A moment bootstrap for the site-dependent Hubbard model on the CdSO₄ net at n = 3/2

Spin-½ electrons move on an infinite three-dimensional lattice with sites A, B, C and D in each cell. Each cell's bonds, with the far end's cell offset in brackets, are of two types:
  α: A–B, C–D, B–A(0,0,1), D–C(0,0,1)
  β: A–C, D–B(1,0,0), D–B(0,1,0), C–A(1,1,0)
Each site has four bonds.

  H = −Σ_bonds t T_ij + Σ_sites U d_i,

with T_ij = Σ_σ (c†_iσ c_jσ + h.c.), n_i = n_i↑ + n_i↓ and d_i = n_i↑ n_i↓. Here t = 1; U = 12 on A and D; U = 0 on B and C. There are n = 3/2 electrons per site, or 6 per cell, and e is the ground-state energy per site. Which families of operators raise the lower bound on e most?

Bounds on e are rounded outwards (lower ones down, upper ones up). Gaps and percentages come from the rounded bounds.

For any operators O_a, the matrix ⟨O_a† O_b⟩ is positive semidefinite. The expectation values (moments) of a ground state averaged over the symmetries of H obey this. So the least energy of all symmetric moments that do, and that have the given density, is a lower bound, which a sum of squares certifies. Sites are named by position, so B100 is site B of cell (1,0,0). The equations of motion
  [c↑(A111), H] = −[c↑(C001) + c↑(B110) + c↑(B111) + c↑(C111)] + 12 n↓(A111) c↑(A111),
  [c↑(B110), H] = −[c↑(D010) + c↑(D100) + c↑(A110) + c↑(A111)]
suggest which O to try.

Positive density matrices on single bonds, kept throughout, give e ≥ −0.60556. At that optimum the amplitudes g = ⟨c†_i↑ c_j↑⟩ around site A have Σg² = 4 × 0.139² ≈ 0.077, within Pauli's limit ⟨n↑⟩(1 − ⟨n↑⟩) = 0.542 × 0.458 ≈ 0.248. Operators are taken from windows: those of radius 0 to 2, counted in bonds, around the sites A000 C000 hold 2, 8 and 26 sites. Taking as O every c_i and c†_i in the largest window gives −0.29672. That optimum has Σg² = 4 × 0.071² ≈ 0.020. The site is empty, spin up, spin down or doubly occupied with probabilities 0, 0.47745, 0.47745 and 0.0451, for which Cauchy–Schwarz allows 0.47745(√0 + √0.0451)² ≈ 0.022. Adding b_iσ = (2n_i,−σ − 1)c_iσ gives −0.17384. With windows of radius 0, 1 and 2 this bound is −0.60556, −0.18665 and −0.17384.

Upper bounds come from trial states. Uncorrelated sites, filled at random so as to minimize just the on-site terms, have energy 0. A Hartree–Fock state (local spins up to 0.49, a net spin of 0.04 per site) gives e ≤ −0.16293. Separate rods holding 11/16 of the bonds, in matrix-product states of bond dimension 50, give e ≤ −0.11283. A gap is the distance from a lower bound to −0.16293, relative to the energy 0.16293 gained over the uncorrelated sites.

Each round now tries every remaining family and keeps the best. One-site operators fill the window of radius 2, and the others that of radius 1, which has 7 bonds. Here a pair i, j is a bond; l is two bonds from i; ñ_i = n_i − 1; S is the spin. Adjoints and all spin components are included. The 3-site ρ is the density matrix of the sites A000 B000 A001, B000 A001 B001, A000 B000 C000, A000 C000 D000, A000 C000 A110 and C000 A110 C110. A ground state also has ⟨[H, O]⟩ = 0, which is tried for number-conserving O of low degree whose equation needs no new moments. Trials above a size limit were skipped. Each entry is the rise of the rounded lower bound, in percent of the distance 0.01091 from −0.17384 to the upper bound, and 0 stands for anything under 0.05.
family | new moments at first | round 1 | round 2 | round 3 | round 4
{n_i, n_i², S_i, c†_i c_j} | 408 | 0 | 0.2 | 1.0 | not tried
{c_i c_i, c_i c_j} | 118 | 0 | 0 | 0 | 0
ñ_i c_j | 228 | 0 | 2.0 | 1.0 | not tried
S_i c_j | 248 | 9.0 | kept | kept | kept
c†_i c_j c_j | 226 | 0.2 | 1.8 | 0.5 | not tried
S_i S_j | 27 | 0 | 0 | 0 | 0
{c†_i b_j, b†_i b_j} | 254 | 0 | 0 | 0 | 0.2
S_i b_j | 248 | 2.3 | 0.5 | 0.2 | not tried
ñ_i b_j | 228 | 0.1 | 0.1 | 0.1 | not tried
ñ_i c_l | 444 | 0 | 0.1 | not tried | not tried
S_i c_l | 524 | 4.6 | 14.5 | kept | kept
3-site ρ | 336 | 0 | 2.1 | 1.8 | kept
⟨[H, O]⟩ = 0 | 0 | 0.7 | 0.5 | 0.5 | 0.5
Once S_i c_j is in, the gain from S_i c_l grows from 4.6% to 14.5%. Once S_i c_j is in, the gain from 3-site ρ grows from 0% to 2.1%. Most of what S_i b_j offered in round 1 is also supplied by S_i c_j. Most of what c†_i c_j c_j offered in round 2 is also supplied by S_i c_l.

In the ladder each row adds to those above it. The last columns are some uncertified means at one optimum. Sums and limits use their unrounded values.
added | moments | largest matrix | seconds for this solve alone | lower bound | gap | d_i on A and D | T_ij on α | T_ij on β | S_i·S_j on α | S_i·S_j on β | Σg² | its Cauchy–Schwarz limit
bonds only | 24 | 4 | <0.1 | −0.60556 | 272% | 0.084 | 0.555 | 0.555 | 0.000 | 0.000 | 0.077 | 0.038
c_i | 74 | 26 | <0.1 | −0.29672 | 82% | 0.045 | 0.284 | 0.284 | −0.003 | −0.003 | 0.020 | 0.022
b_i | 206 | 52 | 0.1 | −0.17384 | 6.7% | 0.031 | 0.181 | 0.181 | −0.010 | −0.010 | 0.008 | 0.021
S_i c_j | 454 | 66 | 0.3 | −0.17286 | 6.1% | 0.031 | 0.179 | 0.179 | −0.005 | −0.006 | 0.008 | 0.021
S_i c_l | 1075 | 90 | 1 | −0.17128 | 5.1% | 0.030 | 0.178 | 0.175 | −0.004 | −0.006 | 0.008 | 0.021
3-site ρ | 1331 | 90 | 2 | −0.17108 | 5.0% | 0.030 | 0.178 | 0.175 | −0.004 | −0.006 | 0.008 | 0.021
⟨[H, O]⟩ = 0 | 1331 | 90 | 2 | −0.17102 | 5.0% | 0.030 | 0.178 | 0.174 | −0.004 | −0.006 | 0.008 | 0.021

From the bound −0.17102 after round 4, leaving out c_i costs 0.02959; b_i costs 0.01835; S_i c_j costs 0.00216; S_i c_l costs 0.00154; 3-site ρ costs 0.00021; ⟨[H, O]⟩ = 0 costs 0.00006.

The gap 0.00809 of the best bound splits among the terms of H by the difference of their uncertified means:
term | coefficient per site | mean in the bound | in the best trial state | part of the gap
d_i on A and D | 6 | 0.0302 | 0.0262 | −0.0240
T_ij on α bonds | −1 | 0.1782 | 0.1601 | 0.0181
T_ij on β bonds | −1 | 0.1740 | 0.1600 | 0.0140

Result: −0.17102 ≤ e ≤ −0.16293, a gap of 5.0%.